Frustration among nine commuting Pauli strings on five qubits

Each site has a spin ½ with Pauli matrices X, Y, Z, and a string is a product of these. Using the relations among its commuting terms, find the lowest eigenvalue E₀ of
  (a) H = −3X₁X₅ + 2Y₃Y₄ − Y₁X₂Y₅ − 2Z₁X₂Z₅ − 3X₂X₃X₄ + 2X₂Z₃Z₄ + Y₁Z₂Y₃Z₅ − 2Y₁Z₃Z₄Y₅ + Z₂Z₃X₄X₅
  (b) H = −2Z₁Z₅ + Y₃Y₄ − 2Z₁Y₂Y₃ − 2Z₁Y₂Y₄ − Z₂Z₃Z₄ − Z₂X₃X₄ − 2Y₂Y₃Z₅ − 2Y₂Y₄Z₅ − 2Z₁X₂Z₃X₄
  (c) H = Z₁X₅ + X₃Y₄ − Z₁X₂X₃ − Y₂Y₃Z₄ − Y₂Z₃X₄ − X₂Y₄X₅ − Z₁Z₂Z₃Z₄ + Z₁Z₂Y₃X₄ − Z₂Z₃Z₄X₅
  (d) H = −3Z₁X₅ + 3X₃X₄ − Z₁Y₂X₃ − Y₁Z₂Y₅ + 2Z₂Z₃Y₄ + 2Z₂Y₃Z₄ − Y₂X₄X₅ − X₁X₂X₃Y₅ + 2X₂Z₃Z₄X₅

(a) Give each string the sign that H favours: g₁ = X₁X₅, g₂ = −Y₃Y₄, g₃ = Y₁X₂Y₅, g₄ = Z₁X₂Z₅, g₅ = X₂X₃X₄, g₆ = −X₂Z₃Z₄, g₇ = −Y₁Z₂Y₃Z₅, g₈ = Y₁Z₃Z₄Y₅, g₉ = −Z₂Z₃X₄X₅. With the projectors uₖ = (1 − gₖ)/2,
  H = −17 + 6u₁ + 4u₂ + 2u₃ + 4u₄ + 6u₅ + 4u₆ + 2u₇ + 4u₈ + 2u₉.

Where a product is −1, at least one factor is −1. Among the frustrated products are
  g₁g₃g₄ = (−Z₁X₂Z₅)(Z₁X₂Z₅) = −1, so u₁ + u₃ + u₄ ≥ 1
  g₂g₅g₆ = (X₂Z₃Z₄)(−X₂Z₃Z₄) = −1, so u₂ + u₅ + u₆ ≥ 1
With weights 2 and 4 they add up to 2u₁ + 4u₂ + 2u₃ + 2u₄ + 4u₅ + 4u₆ ≥ 6. No coefficient exceeds H's, so E₀ ≥ −17 + 6 = −11.

The strings g₁, g₂, g₃, g₅ and g₇ are independent, so some state has g₁ = g₅ = g₇ = 1, g₂ = g₃ = −1. In it
  g₄ = −g₁g₃ = 1
  g₆ = −g₂g₅ = 1
  g₈ = g₂g₃g₅ = 1
  g₉ = −g₃g₅g₇ = 1
It pays for g₂ and g₃, and has energy −17 + 4 + 2 = −11. The bounds meet, so E₀ = −11.

(b) Let g₁ = Z₁Z₅, g₂ = −Y₃Y₄, g₃ = Z₁Y₂Y₃, g₄ = Z₁Y₂Y₄, g₅ = Z₂Z₃Z₄, g₆ = Z₂X₃X₄, g₇ = Y₂Y₃Z₅, g₈ = Y₂Y₄Z₅, g₉ = Z₁X₂Z₃X₄. Then
  H = −15 + 4u₁ + 2u₂ + 4u₃ + 4u₄ + 2u₅ + 2u₆ + 4u₇ + 4u₈ + 4u₉.

Among the frustrated products are
  g₂g₃g₄ = (−Z₁Y₂Y₄)(Z₁Y₂Y₄) = −1, so u₂ + u₃ + u₄ ≥ 1
  g₄g₅g₉ = (−Z₁X₂Z₃X₄)(Z₁X₂Z₃X₄) = −1, so u₄ + u₅ + u₉ ≥ 1
With weights 2 and 2 they add up to 2u₂ + 2u₃ + 4u₄ + 2u₅ + 2u₉ ≥ 4, so E₀ ≥ −15 + 4 = −11.

The strings g₁, g₂, g₃ and g₅ are independent, so some state has g₁ = g₃ = 1, g₂ = g₅ = −1. In it
  g₄ = −g₂g₃ = 1
  g₆ = g₂g₅ = 1
  g₇ = g₁g₃ = 1
  g₈ = −g₁g₂g₃ = 1
  g₉ = g₂g₃g₅ = 1
It pays for g₂ and g₅, and has energy −15 + 2 + 2 = −11. The bounds meet, so E₀ = −11.

(c) Let g₁ = −Z₁X₅, g₂ = −X₃Y₄, g₃ = Z₁X₂X₃, g₄ = Y₂Y₃Z₄, g₅ = Y₂Z₃X₄, g₆ = X₂Y₄X₅, g₇ = Z₁Z₂Z₃Z₄, g₈ = −Z₁Z₂Y₃X₄, g₉ = Z₂Z₃Z₄X₅. Then
  H = −9 + 2u₁ + 2u₂ + 2u₃ + 2u₄ + 2u₅ + 2u₆ + 2u₇ + 2u₈ + 2u₉.

Among the frustrated products are
  g₁g₇g₉ = (−Z₂Z₃Z₄X₅)(Z₂Z₃Z₄X₅) = −1, so u₁ + u₇ + u₉ ≥ 1
  g₃g₅g₈ = (Z₁Z₂Y₃X₄)(−Z₁Z₂Y₃X₄) = −1, so u₃ + u₅ + u₈ ≥ 1
With weights 2 and 2 they add up to 2u₁ + 2u₃ + 2u₅ + 2u₇ + 2u₈ + 2u₉ ≥ 4, so E₀ ≥ −9 + 4 = −5.

The strings g₁, g₂, g₃ and g₄ are independent, so some state has g₁ = g₂ = g₃ = g₄ = 1. In it
  g₅ = g₂g₄ = 1
  g₆ = g₁g₂g₃ = 1
  g₇ = −g₃g₄ = −1
  g₈ = −g₂g₃g₄ = −1
  g₉ = g₁g₃g₄ = 1
It pays for g₇ and g₈, and has energy −9 + 2 + 2 = −5. The bounds meet, so E₀ = −5.

(d) Let g₁ = Z₁X₅, g₂ = −X₃X₄, g₃ = Z₁Y₂X₃, g₄ = Y₁Z₂Y₅, g₅ = −Z₂Z₃Y₄, g₆ = −Z₂Y₃Z₄, g₇ = Y₂X₄X₅, g₈ = X₁X₂X₃Y₅, g₉ = −X₂Z₃Z₄X₅. Then
  H = −16 + 6u₁ + 6u₂ + 2u₃ + 2u₄ + 4u₅ + 4u₆ + 2u₇ + 2u₈ + 4u₉.

Among the frustrated products are
  g₂g₅g₆ = (Z₂Y₃Z₄)(−Z₂Y₃Z₄) = −1, so u₂ + u₅ + u₆ ≥ 1
  g₁g₂g₃g₇ = (−Z₁X₃X₄X₅)(Z₁Y₂X₃)(Y₂X₄X₅) = (−Y₂X₄X₅)(Y₂X₄X₅) = −1, so u₁ + u₂ + u₃ + u₇ ≥ 1
With weights 4 and 2 they add up to 2u₁ + 6u₂ + 2u₃ + 4u₅ + 4u₆ + 2u₇ ≥ 6, so E₀ ≥ −16 + 6 = −10.

The strings g₁, g₂, g₃, g₄ and g₅ are independent, so some state has g₁ = g₂ = g₃ = g₄ = g₅ = 1. In it
  g₆ = −g₂g₅ = −1
  g₇ = −g₁g₂g₃ = −1
  g₈ = g₃g₄ = 1
  g₉ = g₁g₂g₃g₅ = 1
It pays for g₆ and g₇, and has energy −16 + 4 + 2 = −10. The bounds meet, so E₀ = −10.